A ladder of bounds on the lowest ¹Σ⁺, ³Σ⁺ and ³Π levels of BeH₃⁵⁺ (line with spacings R, 2R/3 and R, R = 1.25 bohr)

Two electrons move in the continuum around fixed nuclei: Be, H(1), H(2) and H(3) lie on a line in that order, with spacings R, 2R/3 and R, where R = 1.25. In atomic units Ĥ = h₁ + h₂ + 1/r₁₂, with h = −∇²/2 − 4/r_Be − 1/r_H(1) − 1/r_H(2) − 1/r_H(3). Energies omit the nuclear repulsion, 1/0.8333 + 1/1.25 + 4/1.25 + 1/2.0833 + 4/2.0833 + 4/3.3333 ≈ 8.800. The point group is C∞v, of whose rotations about the z axis only multiples of 45° are used to sort the states. In each of the sectors ¹Σ⁺ (totally symmetric), ³Σ⁺ and ³Π (transforming like x), the levels are E₀ ≤ E₁ ≤ …, with each multiplet counted once. Enclose E₀.

Bounds are rounded outwards (lower ones and ρ down, upper ones up). Percentage gaps come from the printed numbers.

The simplest bound unites the centres. With the hydrogen-like g_A = −∇²/2 − 7/r_A, h = (4/7)g_Be + (1/7)g_H(1) + (1/7)g_H(2) + (1/7)g_H(3), so dropping the repulsion and filling each g's shells gives at least −49 for singlets (1s²) and −30.625 for triplets (1s 2s). The states of h below −1.55 are counted by the eigenvalues above 1 of its Birman–Schwinger kernel. Expanding that in 1540 Sturmians, with a bound on the rest, shows that eigenvalue number 19 is at most 0.96, so there are only 18: 8×σ + 4×π + δ. Gaussian orbitals |i⟩ approximate those, and 6×σ + δ + 2×π more allow for correlation. Bounds on their residuals prove h ≥ Σ eᵢ|i⟩⟨i| − 1.55(1 − P), where P projects on all 30. These are the main ones used below, with their radius about the centre of charge, their mean inverse distance from each kind of centre (which shows where they sit) and their e:

orbital | √⟨r²⟩ | ⟨1/r_Be⟩ | ⟨1/r_H(1)⟩ | ⟨1/r_H(2)⟩ | ⟨1/r_H(3)⟩ | e
1σ | 1.03 | 3.99 | 0.81 | 0.48 | 0.30 | −9.591
2σ | 0.991 | 0.88 | 1.64 | 1.13 | 0.50 | −4.651
1π | 1.43 | 1.03 | 0.75 | 0.51 | 0.32 | −3.463
3σ | 1.70 | 0.70 | 0.84 | 1.15 | 0.84 | −3.286
4σ | 2.0 | 1.06 | 0.53 | 0.40 | 0.28 | −3.100
2π | 1.9 | 0.59 | 0.67 | 0.67 | 0.46 | −2.406
5σ | 2.2 | 0.56 | 0.76 | 0.73 | 0.74 | −2.383
3π | 2.9 | 0.51 | 0.45 | 0.36 | 0.27 | −1.824
4π | 2.7 | 0.44 | 0.44 | 0.48 | 0.49 | −1.630

¹Σ⁺ has 14·15/2 (σ⊗σ) + 6·7/2 (π⊗π) + 2·3/2 (δ⊗δ) = 129 configurations. ³Σ⁺ has 14·13/2 (σ⊗σ) + 6·5/2 (π⊗π) + 2·1/2 (δ⊗δ) = 107 configurations. ³Π has 14·6 (σ⊗π) + 6·2 (π⊗δ) = 96 configurations. Without repulsion a configuration has its bare energy, the sum of its e. A state with an electron outside P is only known to lie above −9.591 − 1.55 = −11.141, a ceiling on every bound from these orbitals. Bazley's projection restores part of the repulsion: by Cauchy–Schwarz, 1/r₁₂ is at least the operator that is (Q r₁₂ Q)⁻¹ on a set Q of configurations and 0 elsewhere, so that replacement lowers every level.

Alone in Q, a configuration is lifted by 1/⟨r₁₂⟩, which is less than its true ⟨1/r₁₂⟩, while the others stay at their bare energies. The lowest few are:

sector | configuration | bare | ⟨r₁₂⟩ | bare + 1/⟨r₁₂⟩ | ⟨1/r₁₂⟩
¹Σ⁺ | (1σ)² | −9.591 − 9.591 = −19.182 | 0.5490 | −17.36 | 2.49
¹Σ⁺ | 1σ 2σ | −9.591 − 4.651 = −14.242 | 1.477 | −13.56 | 0.885
¹Σ⁺ | 1σ 3σ | −9.591 − 3.286 = −12.877 | 2.127 | −12.41 | 0.718
¹Σ⁺ | 1σ 4σ | −9.591 − 3.100 = −12.691 | 1.413 | −11.98 | 1.00
³Σ⁺ | 1σ 2σ | −9.591 − 4.651 = −14.242 | 1.520 | −13.58 | 0.770
³Σ⁺ | 1σ 3σ | −9.591 − 3.286 = −12.877 | 2.161 | −12.41 | 0.626
³Σ⁺ | 1σ 4σ | −9.591 − 3.100 = −12.691 | 1.447 | −12.00 | 0.824
³Σ⁺ | 1σ 5σ | −9.591 − 2.383 = −11.974 | 2.487 | −11.57 | 0.534
³Π | 1σ 1π | −9.591 − 3.463 = −13.054 | 1.297 | −12.28 | 0.929
³Π | 1σ 2π | −9.591 − 2.406 = −11.997 | 2.177 | −11.54 | 0.564
³Π | 1σ 3π | −9.591 − 1.824 = −11.415 | 2.549 | −11.02 | 0.490
³Π | 1σ 4π | −9.591 − 1.630 = −11.221 | 2.984 | −10.89 | 0.428

With Q made of all configurations of the lowest orbitals (12 s in all), each sector's first two levels are bounded as follows:

orbitals | size of Q in ¹Σ⁺ | E₀ ≥ | E₁ ≥ | size of Q in ³Σ⁺ | E₀ ≥ | E₁ ≥ | size of Q in ³Π | E₀ ≥ | E₁ ≥
1 | 1 | −17.361 | −14.242 | 0 | −14.242 | −12.877 | 0 | −13.054 | −11.997
2 | 3 | −17.343 | −13.551 | 1 | −13.584 | −12.877 | 0 | −13.054 | −11.997
4 | 4 | −17.338 | −13.549 | 1 | −13.584 | −12.877 | 2 | −12.283 | −11.997
5 | 7 | −17.330 | −13.515 | 3 | −13.557 | −12.691 | 3 | −12.282 | −11.997
8 | 13 | −17.291 | −13.513 | 7 | −13.554 | −12.368 | 8 | −12.268 | −11.509
12 | 25 | −17.280 | −13.502 | 16 | −13.545 | −12.336 | 14 | −12.267 | −11.508
18 | 47 | −17.269 | −13.500 | 34 | −13.544 | −12.334 | 36 | −12.249 | −11.496
24 | 73 | −17.245 | −13.489 | 56 | −13.537 | −12.325 | 60 | −12.242 | −11.476
30 | 129 | −17.053 | −13.462 | 107 | −13.522 | −12.305 | 96 | −12.207 | −11.468

For a normalized ψ of K symmetrized correlated Gaussians, λ = ⟨Ĥ⟩ is an upper bound and r = (Ĥ − λ)ψ is the residual. If λ < ρ ≤ E₁, then (Ĥ − E₀)(Ĥ − ρ) ≥ 0, which gives Temple's E₀ ≥ λ − ‖r‖²/(ρ − λ). Even with half its kinetic energy, h is certified to stay above −19.8. So with T the electrons' kinetic energy and any s > 0, Ĥ + c ≥ (T + s)/2 for c = 39.6 + s/2. Dividing the product by Ĥ + c discounts the residual's short wavelengths, and gives the weighted bound E₀ ≥ λ − μ(ρ + c)/(ρ − λ) for a certified μ ≥ 2⟨r|(T + s)⁻¹|r⟩. Both norms are rounded up far enough to cover the rounding of λ.

¹Σ⁺ has ρ = −13.462, s = 10 and c = 44.6:

K | λ | ‖r‖² | μ | Temple's bound | weighted bound | seconds
2 | −16.498 | 119 | 0.715 | −55.7 | −23.832 | 0.03
4 | −16.748 | 83.2 | 0.205 | −42.1 | −18.691 | 0.05
8 | −16.830 | 39.7 | 0.0297 | −28.7 | −17.105 | 0.1
16 | −16.8429 | 19.0 | 0.00506 | −22.47 | −16.8896 | 0.3
32 | −16.84503 | 7.06 | 0.000513 | −18.94 | −16.84976 | 0.6
64 | −16.845231 | 2.35 | 4.16×10⁻⁵ | −17.540 | −16.845614 | 1.7
128 | −16.8452459 | 1.27 | 2.65×10⁻⁶ | −17.221 | −16.8452703 | 6.5

In the last row ρ − λ = 3.3832459, so the weighted bound subtracts 2.65×10⁻⁶·31.138/3.3832459 ≤ 0.0000244.

³Σ⁺ has ρ = −12.305, s = 10 and c = 44.6:

K | λ | ‖r‖² | μ | Temple's bound | weighted bound | seconds
4 | −13.351 | 53.6 | 0.203 | −64.6 | −19.619 | 0.06
8 | −13.452 | 36.3 | 0.0847 | −45.1 | −15.837 | 0.1
16 | −13.496 | 18.9 | 0.0297 | −29.4 | −14.302 | 0.3
32 | −13.510 | 12.7 | 0.00642 | −24.1 | −13.683 | 0.6
64 | −13.5132 | 4.82 | 0.000681 | −17.51 | −13.5315 | 1.7
128 | −13.51345 | 1.84 | 6.18×10⁻⁵ | −15.04 | −13.51511 | 6.3
256 | −13.513478 | 0.922 | 7.37×10⁻⁶ | −14.277 | −13.513675 | 27

In the last row ρ − λ = 1.208478, so the weighted bound subtracts 7.37×10⁻⁶·32.295/1.208478 ≤ 0.000197.

³Π has ρ = −11.468, s = 10 and c = 44.6 (its Gaussians also reach ³Φ, which Bazley's bound puts above −11.141):

K | λ | ‖r‖² | μ | Temple's bound | weighted bound | seconds
4 | −12.087 | 51.9 | 0.159 | −96.0 | −20.598 | 0.09
8 | −12.164 | 27.2 | 0.0403 | −51.3 | −14.083 | 0.3
16 | −12.188 | 17.0 | 0.00973 | −35.8 | −12.636 | 0.7
32 | −12.1927 | 7.97 | 0.00187 | −23.2 | −12.2782 | 1.7
64 | −12.1935 | 3.28 | 0.000265 | −16.72 | −12.2057 | 3.9
128 | −12.19360 | 1.58 | 5.55×10⁻⁵ | −14.38 | −12.19614 | 12
256 | −12.193622 | 1.30 | 1.72×10⁻⁵ | −13.99 | −12.194408 | 48

In the last row ρ − λ = 0.725622, so the weighted bound subtracts 1.72×10⁻⁵·33.132/0.725622 ≤ 0.000786.

Here are the lower bounds together. In brackets is each one's gap to the best upper bound, relative to the ionization energy (the ion's ground energy, from a separate trial function, less this level's upper bound: −9.590 + 16.845 = 7.255 for ¹Σ⁺, −9.590 + 13.513 = 3.923 for ³Σ⁺, −9.590 + 12.193 = 2.603 for ³Π).

method | ¹Σ⁺ | ³Σ⁺ | ³Π
united centres | −49 (443%) | −30.625 (436%) | −30.625 (708%)
bare | −19.182 (32%) | −14.242 (19%) | −13.054 (33%)
Bazley, one configuration | −17.361 (7.1%) | −13.584 (1.8%) | −12.283 (3.4%)
Bazley, 30 orbitals | −17.053 (2.9%) | −13.522 (0.22%) | −12.207 (0.51%)
Temple | −17.221 (5.2%) | −14.277 (19%) | −13.99 (69%)
weighted | −16.8452703 (0.00034%) | −13.513675 (0.0050%) | −12.194408 (0.030%)
E₀ ∈ | [−16.8452703, −16.8452459] | [−13.513675, −13.513478] | [−12.194408, −12.193622]

³Σ⁺ − ¹Σ⁺ is in [3.3315709, 3.3317923], and the first row whose bound on ³Σ⁺ proves that order is "bare". ³Π − ¹Σ⁺ is in [4.6508379, 4.6516483], and the first row whose bound on ³Π proves that order is "bare". Adding 8.8 for the centres puts ¹Σ⁺ above −8.046, at least 5.551 above separated ground-state Be²⁺ + H⁺ + H⁺ + H⁺ (at most −(4 − 5/16)² ≤ −13.597, by a screened 1s² trial function). Adding 8.8 for the centres puts ³Σ⁺ above −4.714, at least 3.786 above separated ground-state Be³⁺ + H + H⁺ + H⁺ (−8 − 1/2 = −8.5). The lowest triplet is ³Σ⁺, as the same methods give ³Π ≥ −12.194408 and at least −11.141 in every other sector. The last trial functions have these means, which are not bounds (Σ runs over the electrons, and equivalent centres are averaged):

state | kinetic energy | r₁₂ | 1/r₁₂ | Σ1/r_Be | Σ1/r_H(1) | Σ1/r_H(2) | Σ1/r_H(3)
¹Σ⁺ | 13.566 | 0.624 | 2.177 | 7.340 | 1.646 | 0.976 | 0.606
³Σ⁺ | 9.731 | 1.70 | 0.681 | 4.739 | 2.364 | 1.746 | 0.858
³Π | 9.477 | 1.54 | 0.785 | 4.810 | 1.547 | 1.024 | 0.644